Testing whether energies add for a quartic double well

A particle on the line has H = −d²/dx² + V with V = 2x⁴ − 9x² + x/4 (ħ²/2m = 1). E₀ is its lowest energy. Let e₁ and e₂ be the corresponding energies with V replaced by V₁ = x⁴ − 9x² and by V₂ = x⁴ + x/4. Prove or refute the claim E₀ ≥ e₁ + e₂.

Bounds are rounded outwards (lower ones down, upper ones up). Percentages and bounds on e₁ + e₂ come from the rounded numbers as printed.

Adding the two Hamiltonians counts the kinetic energy twice, so the claim is not automatic. For real W(x), integrating ‖ψ′ + Wψ‖² by parts gives H = A†A + U, with A = d/dx + W and U = V + W′ − W². As A†A ≥ 0, H ≥ inf U, and a number lies under U if the difference can be written with no negative term.

For V₁. Take ψ = φ = e^(−2(x + 2)²), so that ψ′/φ = −4x − 8. Averaging over the normalized φ², x is Gaussian with mean −2 and variance 1/8, so ⟨x⟩ = −2, ⟨x²⟩ = 33/8 and ⟨x⁴⟩ = 1219/64. Then
  kinetic = ⟨16x² + 64x + 64⟩ = 66 − 128 + 64 = 2
  potential = ⟨x⁴ − 9x²⟩ = 1219/64 − 297/8 = −1157/64
and e₁ ≤ 2 − 1157/64 = −1029/64 < −16.07.

For V₂. Take ψ = φ = e^(−3x²/4), so that ψ′/φ = −3x/2. Averaging over the normalized φ², x is Gaussian with mean 0 and variance 1/3, so ⟨x⟩ = 0, ⟨x²⟩ = 1/3 and ⟨x⁴⟩ = 1/3. Then
  kinetic = ⟨9x²/4⟩ = 3/4
  potential = ⟨x⁴ + x/4⟩ = 1/3
and e₂ ≤ 3/4 + 1/3 = 13/12 < 1.09.

For V. With W = ax², U = (2 − a²)x⁴ − 9x² + (2a + 1/4)x, and inf U is largest near a = −0.125. For W = −x²/8,
  W′ = −x/4 and W² = x⁴/64
  U = 127x⁴/64 − 9x²
  U + 41/4 = 127x⁴/64 − 9x² + 41/4 = (127/64)(x² − 288/127)² + 23/508 ≥ 0
so E₀ ≥ −41/4 = −10.25.

So e₁ + e₂ ≤ −14.98 < −10.25 ≤ E₀, and the claim is true here. Numerically (uncertified) e₁ ≈ −16.126, e₂ ≈ 1.052 and E₀ ≈ −6.484, so the sum is off by 214% of the zero-point energy (4.02).